Anisotropic Rabi model: which of two sectors lies lower

A doublet (σz = ±1, σ₊ = σ₋† = |↑⟩⟨↓|) couples to an untruncated oscillator a. In units of a's quantum,
H = a†a + 0.5σz + 1.5(aσ₊ + a†σ₋) + (a†σ₊ + aσ₋).
E₁ is the lowest energy among the states that H connects to |0,↓⟩ (no quanta), and E₂ the same for |0,↑⟩. Enclose E₂ − E₁.

Bounds, which may include a small safety margin, are rounded outwards (lower ones down, upper ones up), and pivots are rounded down. Gaps come from the printed numbers.

First sector. aσ₊ annihilates |0,↓⟩, and a†σ₊ and a†σ₋ alternately generate |0,↓⟩, |1,↑⟩, |2,↓⟩, |3,↑⟩, |4,↓⟩, …. In this chain d(n) = ⟨n|H|n⟩ and β(n) = ⟨n−1|H|n⟩², counting sites from 0.
|2j,↓⟩: d(2j) = 2j − 0.5, β(2j) = 2.25(2j).
|2j+1,↑⟩: d(2j+1) = (2j+1) + 0.5 = 2j + 1.5, β(2j+1) = 2j+1.
Thus d = −0.5, 1.5, 1.5, 3.5, 3.5, 5.5, 5.5, 7.5, … and β = 0, 1, 4.5, 3, 9, 5, 13.5, 7, ….

Second sector. aσ₋ annihilates |0,↑⟩, and a†σ₋ and a†σ₊ alternately generate |0,↑⟩, |1,↓⟩, |2,↑⟩, |3,↓⟩, |4,↑⟩, ….
|2j,↑⟩: d(2j) = 2j + 0.5, β(2j) = 2j.
|2j+1,↓⟩: d(2j+1) = (2j+1) − 0.5 = 2j + 0.5, β(2j+1) = 2.25(2j+1).
Thus d = 0.5, 0.5, 2.5, 2.5, 4.5, 4.5, 6.5, 6.5, … and β = 0, 2.25, 2, 6.75, 4, 11.25, 6, 15.75, ….

In the second sector, ψ = (36, −50, 37, −31, 16, −10, 4, −2, 1) has Σψ² = 6503 and Σdψ² = 648 + 1250 + 3422.5 + 2402.5 + 1152 + 450 + 104 + 26 + 8.5 = 9463.5, and the links subtract 2(1800√2.25 + 1850√2 + 1147√6.75 + 496√4 + 160√11.25 + 40√6 + 8√15.75 + 2√8) ≥ 19920.6, so ⟨H⟩ ≤ (9463.5 − 19920.6)/6503 ≤ −1.608. For any weight q > 0, a link can lower the energy by at most qψ(n)² + (β/q)ψ(n−1)², by a completed square. So H ≥ diag R, with R(n) = d(n) − q(n) − β(n+1)/q(n+1) and q(0) = 0. In the first sector, q(2j) = 0.9(2j) and q(2j+1) = 0.8(2j+1) give
R(2j) = 2j − 0.5 − 0.9(2j) − 1.25 = 0.2j − 1.75,
R(2j+1) = 2j + 1.5 − 0.8(2j+1) − 2.5 = 0.4j − 1.8.
Beyond site 8, R(n) ≥ R(10) = −0.75 ≥ x = −1.599, so there the pivots of H − x, eliminated inwards by p(n) = d(n) − x − β(n+1)/p(n+1), are at least q(n). From q(9) = 7.2, rounding down:
p(8): 9.099 − 9/7.2 → 7.849
p(7): 9.099 − 18/7.849 → 6.805
p(6): 7.099 − 7/6.805 → 6.07
p(5): 7.099 − 13.5/6.07 → 4.874
p(4): 5.099 − 5/4.874 → 4.073
p(3): 5.099 − 9/4.073 → 2.889
p(2): 3.099 − 3/2.889 → 2.06
p(1): 3.099 − 4.5/2.06 → 0.914
p(0): 1.099 − 1/0.914 → 0.004
All are positive, so E₁ ≥ −1.599 > −1.608 ≥ E₂.

Conversely, for E₁, ψ = (44, −49, 50, −30, 22, −10, 6, −2, 1) has Σψ² = 8362 and Σdψ² = −968 + 3601.5 + 3750 + 3150 + 1694 + 550 + 198 + 30 + 7.5 = 12013, and the links subtract 2(2156√1 + 2450√4.5 + 1500√3 + 660√9 + 220√5 + 60√13.5 + 12√7 + 2√18) ≥ 25367.8, so ⟨H⟩ ≤ (12013 − 25367.8)/8362 ≤ −1.597. For E₂, q(2j) = 0.8(2j) and q(2j+1) = 0.9(2j+1) give
R(2j) = 2j + 0.5 − 0.8(2j) − 2.5 = 0.4j − 2,
R(2j+1) = 2j + 0.5 − 0.9(2j+1) − 1.25 = 0.2j − 1.65.
Beyond site 9, R(n) ≥ R(11) = −0.65 ≥ x = −1.61, and from q(10) = 8:
p(9): 10.11 − 10/8 → 8.86
p(8): 10.11 − 20.25/8.86 → 7.824
p(7): 8.11 − 8/7.824 → 7.087
p(6): 8.11 − 15.75/7.087 → 5.887
p(5): 6.11 − 6/5.887 → 5.09
p(4): 6.11 − 11.25/5.09 → 3.899
p(3): 4.11 − 4/3.899 → 3.084
p(2): 4.11 − 6.75/3.084 → 1.921
p(1): 2.11 − 2/1.921 → 1.068
p(0): 2.11 − 2.25/1.068 → 0.003
Hence 0.009 ≤ E₁ − E₂ ≤ −1.597 + 1.61 = 0.013.

With more digits, and the two gaps' sum relative to the splitting of about 0.0115:
last site kept | E₁ | E₂ | both gaps/splitting | decided | time
1 | [−1.79, −0.91] | [−1.76, −0.99] | 143 | no | 5 ms
3 | [−1.64, −1.45] | [−1.65, −1.49] | 30 | no | 6 ms
5 | [−1.602, −1.580] | [−1.614, −1.595] | 3.6 | no | 4 ms
8 | [−1.59747, −1.59726] | [−1.60894, −1.60870] | 0.039 | yes | 6 ms
11 | [−1.59742107, −1.59742015] | [−1.60889724, −1.60889654] | 1.4e-4 | yes | 7 ms
So −0.0114771 ≤ E₂ − E₁ ≤ −0.0114754 from the last row, against 1 without the coupling. The last row's upper states have ⟨a†a⟩ ≈ 1.53 and ⟨σz⟩ ≈ −0.194, against ⟨a†a⟩ ≈ 1.52 and ⟨σz⟩ ≈ −0.106 (uncertified).

With the couplings scaled by λ:
λ | E₂ − E₁
0.25 | [0.628, 0.629]
0.5 | [0.287, 0.288]
0.75 | [0.0537, 0.0538]
1 | [−0.0115, −0.0114]
1.25 | [−0.00705, −0.00704]
1.5 | [−0.00142, −0.00141]
2 | [−0.00000954, −0.00000953]
Both levels are continuous in λ, so they cross between λ = 0.75 and 1.